Where Temple's bound loses for ¹A₁′, ³E′ and ¹E′ in two electrons on charges 3/2, 1/2, 1/2 and 1/2 (centred triangle, R = 2.5 bohr)

Two electrons move in the continuum around fixed point charges: X(2), X(3) and X(4) form an equilateral triangle, at a distance R from X(1) at its centre, where R = 2.5. In atomic units Ĥ = h₁ + h₂ + 1/r₁₂, with h = −∇²/2 − (3/2)/r_X(1) − (1/2)/r_X(2) − (1/2)/r_X(3) − (1/2)/r_X(4). Energies omit the Coulomb energy among the centres, 3·(3/4)/2.5 + 3·(1/4)/4.33 ≈ 1.073. The point group is D3h, with X(1) at (0, 0, 0), X(2) at (2.50, 0, 0), X(3) at (−1.25, 2.17, 0) and X(4) at (−1.25, −2.17, 0). In each of the sectors ¹A₁′ (totally symmetric), ³E′ (transforming like x) and ¹E′, the levels are E₀ ≤ E₁ ≤ …, with each multiplet counted once. How is a trial function's residual spread over kinetic energy, and what does weighting it gain?

Bounds are rounded outwards (lower ones and ρ down, upper ones up), and gaps and percentages come from the printed numbers. Gaps, w and w·m are rounded up, and shares of ‖r‖² down.

Certified lower bounds on the levels of h include −1.7257 (1a₁′), −0.8537 (1e′), −0.7644 (2a₁′), −0.5049 (2e′), −0.4551 (3a₁′) and −0.4125 (3e′). Their sums bound the levels of Ĥ, as the repulsion is positive. Bazley's projection, 1/r₁₂ ≥ (Q r₁₂ Q)⁻¹ with Q spanned by the pairs of 43 orbitals, restores part of it:

sector | some low configurations without repulsion | Bazley's E₀ ≥ | Bazley's E₁ ≥
¹A₁′ | (1a₁′)² −3.4514, 1a₁′ 2a₁′ −2.4901, 1a₁′ 3a₁′ −2.1808 | −2.6926 | −2.0935
³E′ | 1a₁′ 1e′ −2.5794, 1a₁′ 2e′ −2.2306, 1a₁′ 3e′ −2.1382 | −2.2054 | −1.9663
¹E′ | 1a₁′ 1e′ −2.5794, 1a₁′ 2e′ −2.2306, 1a₁′ 3e′ −2.1382 | −2.1676 | −1.9655

For a normalized ψ of K symmetrized correlated Gaussians, λ = ⟨Ĥ⟩ is an upper bound and r = (Ĥ − λ)ψ is the residual. If λ < ρ ≤ E₁, then (Ĥ − E₀)(Ĥ − ρ) ≥ 0, which gives Temple's E₀ ≥ λ − ‖r‖²/(ρ − λ). Even with half its kinetic energy, h is certified to stay above −3.1. So with T the electrons' kinetic energy and any s > 0, Ĥ + c ≥ (T + s)/2 for c = 6.2 + s/2. Dividing the product by Ĥ + c discounts the residual's short wavelengths, and gives the weighted bound E₀ ≥ λ − μ(ρ + c)/(ρ − λ) for a certified μ ≥ 2⟨r|(T + s)⁻¹|r⟩. Both norms are rounded up far enough to cover the rounding of λ.

Both norms come from m(t) = ⟨r|exp(−tT)|r⟩, in which kinetic energies above about 1/t are damped: ‖r‖² = m(0), and μ must be at least 2∫exp(−st)m(t)dt over t > 0. That integrand is convex, so trapezoids overestimate it, and any μ ≥ Σ w·m will do. The weight w is exp(−st) times the lengths of the intervals beside t, with 2/s for the unbounded one. Each sector's first table has m for several bases, and that sum for the largest, all rounded up. Its second compares some smaller bases' gaps with their error, estimated by the height δ of their λ above the best one.

¹A₁′ has ρ = −2.094, s = 2 and c = 7.2:

t | m, K = 8 | m, K = 32 | m, K = 128 | w | w·m
0 | 0.759 | 0.152 | 0.0213 | 5.00×10⁻⁶ | 1.07×10⁻⁷
5×10⁻⁶ | not computed | not computed | 0.00113 | 2.00×10⁻⁵ | 2.26×10⁻⁸
2×10⁻⁵ | not computed | not computed | 0.000472 | 9.50×10⁻⁵ | 4.49×10⁻⁸
0.0001 | not computed | 0.0214 | 0.000149 | 0.000480 | 7.16×10⁻⁸
0.0005 | 0.311 | 0.00820 | 3.74×10⁻⁵ | 0.00190 | 7.11×10⁻⁸
0.002 | 0.138 | 0.00288 | 1.34×10⁻⁵ | 0.00947 | 1.27×10⁻⁷
0.01 | 0.0498 | 0.000669 | 3.61×10⁻⁶ | 0.0471 | 1.71×10⁻⁷
0.05 | 0.0125 | 0.000144 | 8.76×10⁻⁷ | 0.172 | 1.51×10⁻⁷
0.2 | 0.00253 | 3.44×10⁻⁵ | 1.93×10⁻⁷ | 0.637 | 1.23×10⁻⁷
1 | 0.000262 | 2.61×10⁻⁶ | 1.63×10⁻⁸ | 0.244 | 3.98×10⁻⁹

The sum is at most 8.94×10⁻⁷. With μ = 8.94×10⁻⁷ and λ = −2.65786081 the gap is 8.94×10⁻⁷·5.106/0.56386081 ≤ 0.00000810, against Temple's 0.0213/0.56386081 ≤ 0.0378. So E₀ ∈ [−2.65786891, −2.65786081].

K | λ | δ | ‖r‖² | μ | Temple gap/δ | weighted gap/δ
1 | −2.472 | 0.186 | 2.15 | 0.302 | 31 | 22
2 | −2.607 | 0.0509 | 1.93 | 0.0965 | 74 | 19
4 | −2.637 | 0.0209 | 1.37 | 0.0359 | 121 | 16
8 | −2.6540 | 0.00386 | 0.759 | 0.00845 | 351 | 20

³E′ has ρ = −1.967, s = 2 and c = 7.2:

t | m, K = 8 | m, K = 32 | m, K = 128 | w | w·m
0 | 0.580 | 0.142 | 0.0233 | 2.00×10⁻⁵ | 4.66×10⁻⁷
2×10⁻⁵ | not computed | not computed | 0.00127 | 0.000100 | 1.27×10⁻⁷
0.0001 | not computed | 0.0273 | 0.000460 | 0.000480 | 2.21×10⁻⁷
0.0005 | not computed | 0.00985 | 0.000144 | 0.00190 | 2.74×10⁻⁷
0.002 | 0.110 | 0.00413 | 5.45×10⁻⁵ | 0.00947 | 5.17×10⁻⁷
0.01 | 0.0361 | 0.00128 | 2.01×10⁻⁵ | 0.0471 | 9.47×10⁻⁷
0.05 | 0.0135 | 0.000400 | 6.39×10⁻⁶ | 0.172 | 1.10×10⁻⁶
0.2 | 0.00399 | 0.000106 | 1.45×10⁻⁶ | 0.637 | 9.24×10⁻⁷
1 | 0.000420 | 9.48×10⁻⁶ | 1.16×10⁻⁷ | 0.244 | 2.84×10⁻⁸

The sum is at most 4.61×10⁻⁶. With μ = 4.61×10⁻⁶ and λ = −2.202214 the gap is 4.61×10⁻⁶·5.233/0.235214 ≤ 0.000103, against Temple's 0.0233/0.235214 ≤ 0.0991. So E₀ ∈ [−2.202317, −2.202214].

K | λ | δ | ‖r‖² | μ | Temple gap/δ | weighted gap/δ
1 | −2.017 | 0.185 | 1.35 | 0.246 | 146 | 139
2 | −2.149 | 0.0532 | 1.40 | 0.0802 | 145 | 43
4 | −2.184 | 0.0182 | 0.990 | 0.0284 | 251 | 38
8 | −2.1974 | 0.00481 | 0.580 | 0.00890 | 523 | 42
16 | −2.2012 | 0.00101 | 0.325 | 0.00194 | 1374 | 43

¹E′ has ρ = −1.966, s = 2 and c = 7.2:

t | m, K = 8 | m, K = 32 | m, K = 128 | w | w·m
0 | 0.672 | 0.182 | 0.0267 | 2.00×10⁻⁵ | 5.34×10⁻⁷
2×10⁻⁵ | not computed | not computed | 0.00191 | 0.000100 | 1.91×10⁻⁷
0.0001 | not computed | 0.0424 | 0.000659 | 0.000480 | 3.17×10⁻⁷
0.0005 | not computed | 0.0127 | 0.000193 | 0.00190 | 3.67×10⁻⁷
0.002 | 0.139 | 0.00581 | 7.01×10⁻⁵ | 0.00947 | 6.64×10⁻⁷
0.01 | 0.0406 | 0.00192 | 2.48×10⁻⁵ | 0.0471 | 1.17×10⁻⁶
0.05 | 0.0138 | 0.000551 | 8.31×10⁻⁶ | 0.172 | 1.43×10⁻⁶
0.2 | 0.00415 | 0.000147 | 2.06×10⁻⁶ | 0.637 | 1.32×10⁻⁶
1 | 0.000576 | 1.53×10⁻⁵ | 1.59×10⁻⁷ | 0.244 | 3.88×10⁻⁸

The sum is at most 6.04×10⁻⁶. With μ = 6.04×10⁻⁶ and λ = −2.161280 the gap is 6.04×10⁻⁶·5.234/0.195280 ≤ 0.000162, against Temple's 0.0267/0.195280 ≤ 0.137. So E₀ ∈ [−2.161442, −2.161280].

K | λ | δ | ‖r‖² | μ | Temple gap/δ | weighted gap/δ
1 | −1.970 | 0.191 | 1.56 | 0.266 | 2042 | 1822
2 | −2.106 | 0.0553 | 1.53 | 0.0841 | 198 | 57
4 | −2.144 | 0.0173 | 1.07 | 0.0295 | 347 | 50
16 | −2.1602 | 0.00108 | 0.364 | 0.00221 | 1736 | 55

At most 2.72 m(t) of ‖r‖² can lie at kinetic energies T < 1/t, so the rest lies higher. That share is shown for the largest basis, using a lower bound on its ‖r‖². The table also gives the factors by which the error and the two norms fall as K grows, and the enclosure's width relative to the ionization energy (the ion's ground energy, from a separate trial function, less this level's upper bound: −1.725 + 2.657 = 0.932 for ¹A₁′, −1.725 + 2.202 = 0.477 for ³E′, −1.725 + 2.161 = 0.436 for ¹E′).

sector | share of ‖r‖² | K | δ falls by | μ by | ‖r‖² by | width | seconds for the largest basis
¹A₁′ | 1 − 2.72·0.00113/0.0212 ≥ 85% at T > 200000 | 2 → 8 | 13 | 11 | 2.5 | 0.00087% | 42
³E′ | 1 − 2.72·0.00127/0.0232 ≥ 85% at T > 50000 | 4 → 16 | 18 | 15 | 3.0 | 0.022% | 39
¹E′ | 1 − 2.72·0.00191/0.0266 ≥ 80% at T > 50000 | 2 → 16 | 51 | 38 | 4.2 | 0.037% | 39